Carrying a lower bound's operators from one geometry to the next: the π electrons of the molecule C=C(N)N=S with its C1–C2 bond stretched to 1.55 Å

The molecule C₂H₄N₂S (SMILES C=C(N)N=S, with its heavy atoms numbered from the left), with its C1–C2 bond stretched from 1.36 to 1.55 Å. Bond lengths in Å: C2–N4 1.36; N4–S 1.57. We keep 6 electrons in 5 atom-centred combinations of RHF/6-31G* orbitals, and freeze the other 40. They are 1 = p(C1), 2 = p(C2), 3 = p(N3), 4 = px(N4), 5 = p(S).

Let a_p and b_p remove an up and a down electron from orbital p, and E_pq = a_p†a_q + b_p†b_q. Then H = Σ h_pq E_pq + ½ Σ (pq|rs) (E_pq E_rs − δ_qr E_ps) is defined by these rounded integrals, with h_pq = h_qp and (pq|rs) = (qp|rs) = (rs|pq). Any others are set to zero. That can drop small repulsion integrals, apart from their mean field, which we add to h. With that and the rounding, this H is only a model of the active space. Energies are in millihartree.
h11 = −1379, h22 = −1840, h33 = −1962, h44 = −1788, h55 = −1444, h12 = −87, h13 = 6, h14 = 8, h15 = 1, h23 = −125, h24 = −123, h25 = −2, h34 = 9, h35 = −6, h45 = −118
(11|11) = 581, (11|22) = 304, (11|33) = 196, (11|44) = 203, (11|55) = 132, (22|22) = 633, (22|33) = 328, (22|44) = 338, (22|55) = 195, (33|33) = 695, (33|44) = 211, (33|55) = 173, (44|44) = 730, (44|55) = 302, (55|55) = 476
(12|12) = 5, (23|23) = 4, (24|24) = 5, (45|45) = 6
(11|12) = −9, (11|13) = 7, (11|15) = 6, (11|23) = −6, (11|24) = −2, (11|25) = −3, (22|12) = −13, (22|23) = −7, (22|24) = −7, (33|12) = −7, (33|13) = 7, (33|24) = −5, (33|25) = 2, (33|34) = 5, (33|35) = −2, (33|45) = 2, (44|12) = −3, (44|14) = −2, (44|23) = −6, (44|24) = −10, (44|25) = 5, (44|34) = 7, (44|35) = −2, (44|45) = −12, (55|12) = −2, (55|15) = 3, (55|25) = 2, (55|35) = −3, (55|45) = 2

E₀ is the lowest energy of this finite-basis H for 6 electrons with total spin 0. ⟨H⟩ is linear in the moments γ_pq = ⟨E_pq⟩ and Γ(pq|rs) = ⟨E_pq E_rs⟩ − δ_qr γ_ps, the spin-free one- and two-electron reduced density matrices (RDMs). As H is real, we can take the state to be real, with γ_pq = γ_qp and Γ(pq|rs) = Γ(rs|pq) = Γ(qp|sr). Minimizing ⟨H⟩ over all values of the moments that meet a chosen set of necessary conditions is a semidefinite program, and gives a lower bound (the variational 2-RDM method, or bootstrap).

Our operators are the excitations E_pq, the triplet excitations M_pq = √6 b_p†a_q, the singlet pairs S_pq = b_q a_p + b_p a_q, the triplet pairs T_pq = √6 a_q a_p, the hole pairs S† and T†, and c_p = √2 a_p and c†. The square roots only clear fractions. Averaging a state over all directions of its spin leaves γ and Γ unchanged, so we always do so, for trial states too. Then γ and Γ determine the averages of our operators' products, through ⟨a_p†a_q⟩ = γ_pq/2, ⟨a_p†b_r†b_s a_q⟩ = [2Γ(pq|rs) + Γ(ps|rq)]/6 and ⟨a_p†a_r†a_s a_q⟩ = [Γ(pq|rs) − Γ(ps|rq)]/6, and the same with a and b exchanged.

The N-representability conditions that we impose are:
- Sum rules, two for the number of electrons and one for the total spin: Σ γ_pp = 6, Σ_r Γ(pq|rr) = 5γ_pq and Σ_r Γ(pr|rq) = −γ_pq.
- The square O†O has ⟨O†O⟩ ≥ 0 for every real combination O of the operators in a chosen basis, so that their moment matrix ⟨A†B⟩ is positive semidefinite. It has a block for each type of operator, and the constant 1 counts as type E. Complete blocks give the P (S, T), Q (S†, T†) and G (E, M) conditions.

For a cubic operator O, the three-body terms cancel in the anticommutator {O†, O} = O†O + OO†, which we take as its square. So ⟨{O†, O}⟩ ≥ 0 is one more condition on the same moments (Erdahl). Cubic operators in the basis get blocks of their own, with entries ⟨{A†, B}⟩. The blocks Ec and Ma hold the products E_pq c_r (spin 1/2) and M_pq a_r (spin 3/2), and if complete they give the T2 condition. Sc and Ta hold S_pq c_r (spin 1/2) and T_pq a_r (spin 3/2), and give T1. Not all are independent, as S_pq c_r + S_qr c_p + S_rp c_q = 0.

This H is small enough to diagonalize, so we do that first. To make a trial state, we take the main kets of the exact lowest state, and optimize and round their amplitudes. This trial state, which we don't normalize, gives an upper bound. In its kets, pq creates the singlet pair a_p†b_q† + a_q†b_p†, and pp creates a_p†b_p†.
ψ = 200|12 33 45⟩ − 176|15 33 44⟩ + 172|12 33 55⟩ + 151|11 33 45⟩ + 133|14 33 55⟩ + 132|22 33 45⟩ + 124|12 33 44⟩ − 115|13 22 45⟩ − 110|15 24 33⟩ + 109|22 33 55⟩ + 89|11 33 44⟩ + 83|11 33 55⟩ − 83|15 22 33⟩ + 80|24 33 55⟩ − 77|15 23 44⟩ − 74|25 33 44⟩ − 73|13 22 55⟩ + 71|14 23 55⟩ + 63|11 23 45⟩ + 57|22 33 44⟩ + 42|11 25 33⟩ − 42|13 22 44⟩ − 40|14 22 35⟩ + 38|11 23 55⟩ + 35|11 23 44⟩ − 35|14 22 33⟩ − 31|22 34 55⟩ + 29|11 24 33⟩ + 26|33 44 55⟩ + 24|22 35 44⟩ + 18|14 22 55⟩ − 17|15 22 44⟩ − 15|11 22 35⟩ + 15|11 22 45⟩ − 10|11 22 34⟩ + 10|23 44 55⟩ + 9|11 22 55⟩ + 8|11 22 44⟩ − 7|12 35 44⟩ + 6|11 22 33⟩ + 5|12 34 55⟩ − 5|13 44 55⟩
Its energy is U ≈ −6788.192, and its correlation energy, counted from the determinant of its most occupied natural orbitals, is 73. The orbitals hold 1.01, 0.96, 1.84, 1.05 and 1.14 electrons. By the gap we mean U minus the lower bound, and by a gain or loss a rise or fall of the lower bound. We also use E₀ to judge our progress and decide when to stop.

We start with every linear and quadratic operator in the basis. The bound is then −6792.25.

At each step we look for single operators or small groups that would rule out the current minimizer, and shortlist them, mainly by cheap estimates that use ψ. We try each candidate by solving again, and keep the one that raises the bound most per operator. Those that we show or work through are picked afterwards: the winner, and a sample that favours large gains and violations. Choices are made before rounding, and ties or very near ties are broken arbitrarily. Gains, losses and computed bounds follow from the rounded gaps, so a very small gain or loss shows as zero. Moments, matrix entries, weights and other diagnostics are each rounded from unrounded values, so they can disagree in the last digits, or show as zero when small. Numbers are computed in floating point unless they are called proved. Proved bounds are rounded outwards, and the windows between them come from the printed numbers, as do percentages. By the minimizer we mean the optimal moments, taken near their analytic centre if they aren't unique.

In tables, O combines the new operators, and perhaps some already in the basis, so that its square has a negative average at the minimizer.

Step 1. The gap is 4.06. We try 11 candidates, and show 6.
add | O | ⟨{O†, O}⟩ | in ψ | gain
M11a5, M12a4, M14a5, M24a5, M34a5 | M14a5 − 0.2 M11a5 + 0.2 M24a5 − 0.1 M12a4 − 0.1 M34a5 | −0.015 | 0.0054 | 0.28
S24c5, S34c5, S44c5, S55c1, S55c4 | S55c4 + 0.5 S44c5 + 0.2 S24c5 − 0.2 S55c1 − 0.1 S34c5 | −0.066 | 0.020 | 0.77
M41a2, M41a4, M51a2, M51a3, M52a4 | M51a2 − 0.6 M51a3 − 0.5 M41a2 + 0.2 M41a4 − 0.2 M52a4 | −0.055 | 0.021 | 0.77
S11c5, S14c2, S14c3, S14c5, S44c1 | S11c5 + S14c2 − 0.7 S14c5 − 0.4 S14c3 − 0.3 S44c1 | −0.014 | 0.057 | 0.02
S24c5, S44c5, S55c1, S55c4 | S55c4 + 0.5 S44c5 − 0.3 S55c1 + 0.2 S24c5 | −0.054 | 0.036 | 0.45
S44c5, S55c1, S55c4 | S55c4 + 0.6 S44c5 − 0.3 S55c1 | −0.021 | 0.068 | 0.06
We keep S24c5, S34c5, S44c5, S55c1 and S55c4.

The dual solution is a certificate: it writes ⟨H⟩ as the bound plus nonnegative terms, such as weighted squares. A term's slack is its value in ψ, so the slacks add up to the gap and show where the bound, or ψ, falls short. In a tight certificate, an operator's square can therefore have a large weight only if the operator nearly annihilates ψ. A certificate's split into squares isn't unique, so squares that we quote in different places can come from different splits.

Step 2. The gap is 3.29. We try 48 candidates, and show 8.
Slack in each block or other part of the certificate, leaving out any that rounds to zero: E 0.77, M 0.52, S 0.44, S† 0.60, T† 0.58, Sc 0.38.
add | O | ⟨{O†, O}⟩ | in ψ | gain
S11c4 | S55c4 + 0.5 S44c5 + 0.2 S24c5 − 0.15 S11c4 − 0.14 S34c5 − 0.13 S55c1 | −0.0094 | 0.011 | 0.26
S12c5 | S55c4 + 0.5 S44c5 + 0.26 S24c5 − 0.13 S55c1 − 0.1 S34c5 − 0.09 S12c5 | −0.0068 | 0.015 | 0.17
S14c5 | S55c4 + 0.6 S44c5 − 0.2 S14c5 + 0.2 S24c5 − 0.2 S55c1 − 0.1 S34c5 | −0.011 | 0.011 | 0.22
S15c2 | S55c4 + 0.5 S44c5 + 0.2 S24c5 − 0.13 S34c5 − 0.13 S55c1 + 0.1 S15c2 | −0.0046 | 0.016 | 0.11
S33c5 | S55c4 + 0.45 S44c5 − 0.22 S55c1 + 0.2 S24c5 − 0.12 S34c5 − 0.01 S33c5 | −0.00055 | 0.016 | 0.01
S35c4 | S55c4 + 0.44 S44c5 − 0.23 S55c1 + 0.2 S24c5 − 0.13 S34c5 + 0.04 S35c4 | −0.0012 | 0.016 | 0.02
S44c1 | S55c4 + 0.4 S44c5 + 0.3 S24c5 − 0.3 S55c1 − 0.2 S34c5 + 0.2 S44c1 | −0.010 | 0.011 | 0.22
S45c2 | S55c4 + 0.5 S44c5 − 0.19 S45c2 − 0.13 S34c5 − 0.1 S55c1 | −0.0047 | 0.015 | 0.10
We keep S11c4, which takes three electrons from p(C1) and px(N4).

Step 3, showing only what we keep:
step | gap | add | O | ⟨{O†, O}⟩ | in ψ | gain
3 | 3.03 | S12c4 | (no short one found with round coefficients and a sizeable violation) | – | – | 0.11

Step 4. The gap is 2.917. We try 53 candidates, and show 6.
Terms with most slack, taking at most one from each block: the square of T12† + 0.86 T45† − 0.79 T23† − 0.69 T15† + … with weight 8.9 has 0.41; the square of S33† + 0.57 S22† + 0.46 S23† − 0.39 S34† + … with weight 38 has 0.32; the square of E11 − 0.84 E44 − 0.62 E22 + 0.92 + … with weight 35 has 0.30.
Gains from some candidates: S11c5, S14c5 and S15c4 → 0.060; S22c4, S25c4 and S44c2 → 0.065; S23c4 → 0.017; S23c5 → 0.051; S33c4 → 0.012; S45c2 → 0.015.
A larger group can help where its members can't. So when progress is slow, we may also add many of a block's operators at once, and repeatedly drop those that the certificate needs least. Of the groups along the way that are small enough for one step (never over 14) and keep over 15% of the gain that the pruning starts with, we take the one that gains most per operator. Blocks that are hardly violated or lack fewer than four operators are left out. A dash means that the operators added gain too little to be worth pruning, or that pruning left no such group. In block Ec the pruning starts from only 64 of the missing operators.
block | lowest eigenvalue if complete | missing operators | gain from all | group left by pruning | its gain | per operator
Ec | −0.035 | 125 | 2.841 | – | – | –
Ma | −0.037 | 50 | 2.454 | M11a2, M21a3, M21a4, M21a5, M24a5, M31a4, M41a2, M42a4, M51a2, M51a3, M52a4, M53a4, M54a5 | 0.424 | 0.033
Sc | −0.048 | 43 | 2.438 | S11c2, S11c3, S11c5, S12c3, S14c2, S14c5, S15c4, S22c1, S22c3, S23c1, S25c4, S33c2, S44c2, S44c3 | 1.278 | 0.091
We keep S11c2, S11c3, S11c5, S12c3, S14c2, S14c5, S15c4, S22c1, S22c3, S23c1, S25c4, S33c2, S44c2 and S44c3.

With 21 operators added, the gap is 1.639. We stop here, because the gap is small enough. Complete blocks would leave 0.060. We try removing each cubic operator in turn, but drop none.

The sum-of-squares certificate for the conditions that we chose, rounded to rational numbers and verified in exact arithmetic, proves E₀ ≥ −6789.831. These are some of its main squares:
weight | operator | slack
28 | S11c2 − 0.39 S12c3 − 0.23 S44c5 − 0.2 S44c2 + … | 0.11
22 | S55c4 + 0.42 S44c5 + 0.32 S22c3 − 0.3 S11c4 + … | 0.08
17 | S22c3 − 0.55 S25c4 − 0.42 S44c3 + 0.39 S33c2 + … | 0.10
14 | S44c5 + 0.86 S44c2 − 0.39 S44c3 + 0.39 S11c4 + … | 0.14
To see why S11c2 and S12c3 go together, note that S11c2|11 23 45⟩ = S12c3|12 33 45⟩. These kets have amplitudes 63 and 200 in ψ, so they cancel in S11c2 − 0.32 S12c3. Its square averages to 0.15 in ψ, against 0.28 for S11c2 alone.
Note that S55c4|14 33 55⟩ = S44c5|15 33 44⟩. These kets have amplitudes 133 and −176 in ψ, so they cancel in S55c4 + 0.76 S44c5. Its square averages to 0.17 in ψ, against 0.40 for S55c4 alone.

With the trial state, we have proved −6789.831 ≤ E₀ ≤ −6788.191, a window of 1.640, or 2.2% of ψ's correlation energy. Our earlier diagonalization gave E₀ ≈ −6788.245, so the lower bound is off by 1.586 and the upper by 0.054.

The next geometry: the π electrons of the molecule C=C(N)N=S with its C1–C2 bond stretched to 2.05 Å. We number each geometry's orbitals to match the last as well as we can, by their names, integrals and mean-field density, and carry each operator over by those numbers. H now has these integrals:
h11 = −1225, h22 = −1777, h33 = −1934, h44 = −1777, h55 = −1441, h12 = −30, h13 = 3, h14 = 9, h15 = −1, h23 = −127, h24 = −122, h25 = −6, h34 = 8, h35 = −5, h45 = −115
(11|11) = 562, (11|22) = 244, (11|33) = 170, (11|44) = 176, (11|55) = 119, (22|22) = 617, (22|33) = 326, (22|44) = 337, (22|55) = 193, (33|33) = 701, (33|44) = 212, (33|55) = 173, (44|44) = 726, (44|55) = 298, (55|55) = 473
(12|12) = 3, (23|23) = 4, (24|24) = 5, (45|45) = 5
(11|12) = −10, (11|13) = 7, (11|14) = −2, (11|15) = 8, (11|23) = −4, (11|25) = −2, (22|12) = −13, (22|23) = −5, (22|24) = −8, (22|25) = 3, (33|12) = −7, (33|13) = 6, (33|24) = −5, (33|25) = 3, (33|34) = 6, (33|35) = −2, (44|12) = −2, (44|14) = −5, (44|23) = −5, (44|24) = −12, (44|25) = 6, (44|34) = 8, (44|35) = −2, (44|45) = −9, (55|14) = −2, (55|15) = 4, (55|25) = 3, (55|35) = −3, (55|45) = 2

As before, we first diagonalize H and make a trial state:
ψ = 200|15 33 44⟩ + 145|15 24 33⟩ − 141|14 33 55⟩ − 139|12 33 55⟩ − 130|12 33 45⟩ + 112|13 22 45⟩ + 96|15 23 44⟩ − 94|12 33 44⟩ + 81|15 22 33⟩ − 75|14 23 55⟩ + 70|13 22 55⟩ − 69|11 33 45⟩ − 61|22 33 45⟩ + 56|14 22 35⟩ − 54|22 33 55⟩ − 49|24 33 55⟩ − 43|11 33 44⟩ + 42|25 33 44⟩ − 36|11 33 55⟩ − 35|11 23 45⟩ + 35|13 22 44⟩ + 29|14 22 33⟩ − 25|22 33 44⟩ − 22|14 22 55⟩ + 22|15 22 44⟩ − 21|11 25 33⟩ − 20|11 23 55⟩ − 20|33 44 55⟩ − 19|11 23 44⟩ + 19|22 34 55⟩ − 16|11 24 33⟩ + 14|13 24 55⟩ − 14|22 35 44⟩ + 10|12 35 44⟩ + 10|13 44 55⟩ + 9|11 22 35⟩ − 9|11 22 45⟩ − 8|23 44 55⟩ + 6|11 22 34⟩ − 5|11 22 44⟩ − 5|11 22 55⟩
Its energy is U ≈ −6595.490, and its correlation energy, counted from the determinant of its most occupied natural orbitals, is 111. The orbitals hold 1.00, 0.91, 1.78, 1.13 and 1.18 electrons.

With the same 21 cubic operators, the bound is −6597.775 and the gap is 2.285. This is what removing some of them would lose, for the last H and for this one:
operator | loss before | loss now
S11c2 | 0.285 | 0.200
S11c3 | 0.112 | 0.106
S12c3 | 0.203 | 0.214
S12c4 | 0.206 | 0.182
S14c5 | 0.147 | 0.219
S15c4 | 0.198 | 0.131
S23c1 | 0.149 | 0.101
S33c2 | 0.284 | 0.549
S55c1 | 0.154 | 0.049
S55c4 | 0.692 | 1.14

Step 1. The gap is 2.285. We try 31 candidates, and show 2.
Slack by part: E 0.46, M 0.44, S 0.08, S† 0.63, T† 0.03, Sc 0.65.
add | O | ⟨{O†, O}⟩ | in ψ | gain
S22c4, S24c3 | (no short one found with round coefficients and a sizeable violation) | – | – | 0.463
S55c3 | S22c3 − 0.7 S11c3 + 0.43 S33c2 − 0.38 S44c3 − 0.3 S11c2 + 0.23 S55c3 | −0.0013 | 0.014 | 0.071
We keep S22c4 and S24c3. The new certificate has S24c3 in the square of S44c2 − 0.9 S24c3 + 0.76 S22c3 + 0.6 S11c2 + …, with weight 9.3.

With 2 operators added, the gap is 1.822. We stop here, because the gap is small enough. Complete blocks would leave 0.116. We try removing each cubic operator in turn, but drop none.

The sum-of-squares certificate for the conditions that we chose, rounded to rational numbers and verified in exact arithmetic, proves E₀ ≥ −6597.313. These are some of its main squares:
weight | operator | slack
26 | S22c3 − 0.43 S25c4 − 0.4 S44c3 + 0.4 S44c2 + … | 0.21
22 | S55c4 − 0.55 S11c4 + 0.52 S44c5 − 0.35 S11c2 + … | 0.12
16 | S44c2 + 0.7 S44c5 + 0.39 S11c4 − 0.36 S24c3 + … | 0.18
15 | S11c2 − 0.39 S22c4 − 0.39 S24c3 + 0.38 S24c5 + … | 0.13
Note that S55c4|14 33 55⟩ = S44c5|15 33 44⟩. These kets have amplitudes −141 and 200 in ψ, so they cancel in S55c4 + 0.7 S44c5. Its square averages to 0.15 in ψ, against 0.54 for S55c4 alone.
Note that S44c2|12 33 44⟩ = S44c5|15 33 44⟩. These kets have amplitudes −94 and 200 in ψ, so they cancel in S44c2 + 0.47 S44c5. Its square averages to 0.46 in ψ, against 0.75 for S44c2 alone.

With the trial state, we have proved −6597.313 ≤ E₀ ≤ −6595.490, a window of 1.823, or 1.6% of ψ's correlation energy. Our earlier diagonalization gave E₀ ≈ −6595.596, so the lower bound is off by 1.717 and the upper by 0.106.

Here is a summary, with the gap that each H has if we give it the final basis, or complete blocks:
C1–C2 in Å | gap at first | added | dropped | kept | gap then | with the final basis | with complete blocks
1.55 | 4.06 | 21 | 0 | 21 | 1.639 | 1.459 | 0.060
2.05 | 2.285 | 2 | 0 | 23 | 1.822 | 1.822 | 0.116